Casimir bounds for a Heisenberg magnet on a strip of five triangles

Site i has spin sᵢ and spin vector Sᵢ (ħ = 1). Enclose the lowest eigenvalue E₀ of
  (a) H = S₁·S₂ + S₁·S₃ + S₂·S₃ + S₂·S₄ + S₃·S₄ + S₃·S₅ + S₄·S₅ + S₄·S₆ + S₅·S₆ + S₅·S₇ + S₆·S₇, with all spins 1/2
  (b) H = S₁·S₂ + S₁·S₃ + 2S₂·S₃ + S₂·S₄ + S₃·S₄ + 2S₃·S₅ + S₄·S₅ + S₄·S₆ + 2S₅·S₆ + S₅·S₇ + S₆·S₇, with all spins 1/2

Bounds are rounded outwards (lower ones down, upper ones up). Percentages come from the rounded numbers as printed.

(a) Giving each term its own lowest eigenvalue, E₀ ≥ −33/4. Larger blocks can do better, and the addition of angular momenta solves some of them.

If the spins of two groups of sites add up to p ≥ q, the scalar product of their spin vectors is at least −q(p + 1). Allowing stars (a site with some of its neighbours), write H as the sum of the left sides in
  (1/2)S₁·(S₂ + S₃) ≥ −(1/2)·(1/2)·2 = −1/2
  (1/2)S₂·(S₁ + S₃ + S₄) ≥ −(1/2)·(1/2)·(5/2) = −5/8
  (1/2)S₃·(S₁ + S₂ + S₄ + S₅) ≥ −(1/2)·(1/2)·3 = −3/4
  (1/2)S₄·(S₂ + S₃ + S₅ + S₆) ≥ −3/4
  (1/2)S₅·(S₃ + S₄ + S₆ + S₇) ≥ −3/4
  (1/2)S₆·(S₄ + S₅ + S₇) ≥ −5/8
  (1/2)S₇·(S₅ + S₆) ≥ −1/2
The shared terms add up: 1/2 + 1/2 = 1 for S₁·S₂, S₁·S₃, S₂·S₃, S₂·S₄, S₃·S₄, S₃·S₅, S₄·S₅, S₄·S₆, S₅·S₆, S₅·S₇, S₆·S₇. So E₀ ≥ −9/2 = −4.5.

Over all pairs of a group with total spin S, Σ Sᵢ·Sⱼ = [S(S+1) − Σ sᵢ(sᵢ+1)]/2. Allowing fully connected groups, write H as the sum of the left sides in
  S₄·(S₂ + S₆) ≥ −(1/2)·2 = −1
  S₁·S₂ + S₁·S₃ + S₂·S₃ ≥ (3/4 − 3·(3/4))/2 = −3/4
  S₃·S₄ + S₃·S₅ + S₄·S₅ ≥ −3/4
  S₅·S₆ + S₅·S₇ + S₆·S₇ ≥ −3/4
So E₀ ≥ −13/4 = −3.25. Allowing bipartite blocks (two groups with every bond between them) gains nothing.

For an upper bound, take 4a − 3b + 2c − 2d, where a = (1,2)(3,4)(5,7), b = (1,3)(4,6)(5,7), c = (1,6)(2,3)(5,7), d = (1,3)(4,5)(6,7) are products of singlets (↑↓ − ↓↑)/√2, with the free spin up. Between two of them, Sᵢ·Sⱼ is −3/4 or 3/4 times the overlap if their bonds link i to j in an odd or even number of steps, and otherwise 0. So
  ⟨a|H|a⟩ = (3/4)(−1 − 1 − 1) = −9/4
  ⟨a|b⟩ = −1/4, ⟨a|H|b⟩ = (−3/16)(−1 − 1 + 1 − 1 − 1 − 1 − 1) = 15/16
  ⟨a|c⟩ = −1/4, ⟨a|H|c⟩ = (−3/16)(−1 + 1 − 1 + 1 − 1 + 1 − 1) = 3/16
  ⟨a|d⟩ = −1/8, ⟨a|H|d⟩ = (−3/32)(−1 − 1 + 1 − 1 − 1 + 1 − 1 − 1 + 1 − 1 − 1) = 15/32
  ⟨b|H|b⟩ = (3/4)(−1 − 1 − 1) = −9/4
  ⟨b|c⟩ = 1/4, ⟨b|H|c⟩ = (3/16)(1 − 1 − 1 + 1 − 1 − 1 − 1) = −9/16
  ⟨b|d⟩ = 1/2, ⟨b|H|d⟩ = (3/8)(−1 − 1 − 1 + 1 − 1 − 1) = −3/2
  ⟨c|H|c⟩ = (3/4)(−1 − 1) = −3/2
  ⟨c|d⟩ = 1/8, ⟨c|H|d⟩ = (3/32)(1 − 1 − 1 + 1 − 1 + 1 − 1 − 1 + 1 − 1 − 1) = −9/32
  ⟨d|H|d⟩ = (3/4)(−1 − 1 − 1) = −9/4
and ⟨H⟩ = [16·(−9/4) − 24·(15/16) + 16·(3/16) − 16·(15/32) + 9·(−9/4) − 12·(−9/16) + 12·(−3/2) + 4·(−3/2) − 8·(−9/32) + 4·(−9/4)]/[16 − 24·(−1/4) + 16·(−1/4) − 16·(−1/8) + 9 − 12·(1/4) + 12·(1/2) + 4 − 8·(1/8) + 4] = −11/4 = −2.75.

Hence −3.25 ≤ E₀ ≤ −2.75, a gap of 18% of the trial energy's depth below the spectrum's mean (at 0). Numerically (uncertified) E₀ ≈ −2.8714, so the lower bound has 76% of the slack.

(b) Term by term, E₀ ≥ −21/2.

Allowing stars, write H as the sum of the left sides in
  S₂·(S₁ + S₃ + S₄) ≥ −(1/2)·(5/2) = −5/4
  S₃·(S₁ + S₂ + S₄ + S₅) ≥ −(1/2)·3 = −3/2
  S₅·(S₃ + S₄ + S₆ + S₇) ≥ −3/2
  S₆·(S₄ + S₅ + S₇) ≥ −5/4
Here 1 + 1 = 2 for S₂·S₃, S₃·S₅, S₅·S₆. So E₀ ≥ −11/2 = −5.5.

Allowing fully connected groups, write H as the sum of the left sides in
  (2/3)S₃·(S₂ + S₅) ≥ −(2/3)·(1/2)·2 = −2/3
  (2/3)S₄·(S₂ + S₆) ≥ −2/3
  (2/3)S₅·(S₃ + S₆) ≥ −2/3
  S₁·S₂ + S₁·S₃ + S₂·S₃ ≥ −3/4
  (1/3)[S₂·S₃ + S₂·S₄ + S₃·S₄] ≥ (1/3)(3/4 − 3·(3/4))/2 = −1/4
  (2/3)[S₃·S₄ + S₃·S₅ + S₄·S₅] ≥ (2/3)(3/4 − 3·(3/4))/2 = −1/2
  (1/3)[S₄·S₅ + S₄·S₆ + S₅·S₆] ≥ −1/4
  S₅·S₆ + S₅·S₇ + S₆·S₇ ≥ −3/4
Here 2/3 + 1 + 1/3 = 2 for S₂·S₃; 2/3 + 2/3 + 2/3 = 2 for S₃·S₅; 2/3 + 1/3 = 1 for S₂·S₄, S₄·S₆, S₄·S₅; 2/3 + 1/3 + 1 = 2 for S₅·S₆; 1/3 + 2/3 = 1 for S₃·S₄. So E₀ ≥ −9/2 = −4.5. Allowing bipartite blocks gains nothing.

For an upper bound, take a + b + c + d, where a = (1,2)(3,4)(5,6), b = (1,2)(3,5)(4,6), c = (2,3)(4,5)(6,7), d = (2,4)(3,5)(6,7). So
  ⟨a|H|a⟩ = (3/4)(−1 − 1 − 2) = −3
  ⟨a|b⟩ = 1/2, ⟨a|H|b⟩ = (3/8)(−1 − 1 − 2 + 1 − 1 − 2) = −9/4
  ⟨a|c⟩ = −1/8, ⟨a|H|c⟩ = (−3/32)(−1 + 1 − 2 + 1 − 1 + 2 − 1 + 1 − 2 + 1 − 1) = 3/16
  ⟨a|d⟩ = 1/8, ⟨a|H|d⟩ = (3/32)(−1 − 1 + 2 − 1 − 1 − 2 + 1 − 1 − 2 + 1 − 1) = −9/16
  ⟨b|H|b⟩ = (3/4)(−1 − 2 − 1) = −3
  ⟨b|c⟩ = 1/8, ⟨b|H|c⟩ = (3/32)(−1 + 1 − 2 − 1 + 1 − 2 − 1 − 1 + 2 − 1 − 1) = −9/16
  ⟨b|d⟩ = 1/4, ⟨b|H|d⟩ = (3/16)(−1 − 1 − 2 − 1 − 1) = −9/8
  ⟨c|H|c⟩ = (3/4)(−2 − 1 − 1) = −3
  ⟨c|d⟩ = 1/2, ⟨c|H|d⟩ = (3/8)(−2 − 1 + 1 − 2 − 1 − 1) = −9/4
  ⟨d|H|d⟩ = (3/4)(−1 − 2 − 1) = −3
and ⟨H⟩ = [−3 + 2·(−9/4) + 2·(3/16) + 2·(−9/16) − 3 + 2·(−9/16) + 2·(−9/8) − 3 + 2·(−9/4) − 3]/[1 + 2·(1/2) + 2·(−1/8) + 2·(1/8) + 1 + 2·(1/8) + 2·(1/4) + 1 + 2·(1/2) + 1] = −67/18 ≤ −3.7222.

Hence −4.5 ≤ E₀ ≤ −3.7222, a gap of 21% of the trial energy's depth below the spectrum's mean (at 0). Numerically E₀ ≈ −3.7780, so the lower bound has 93% of the slack.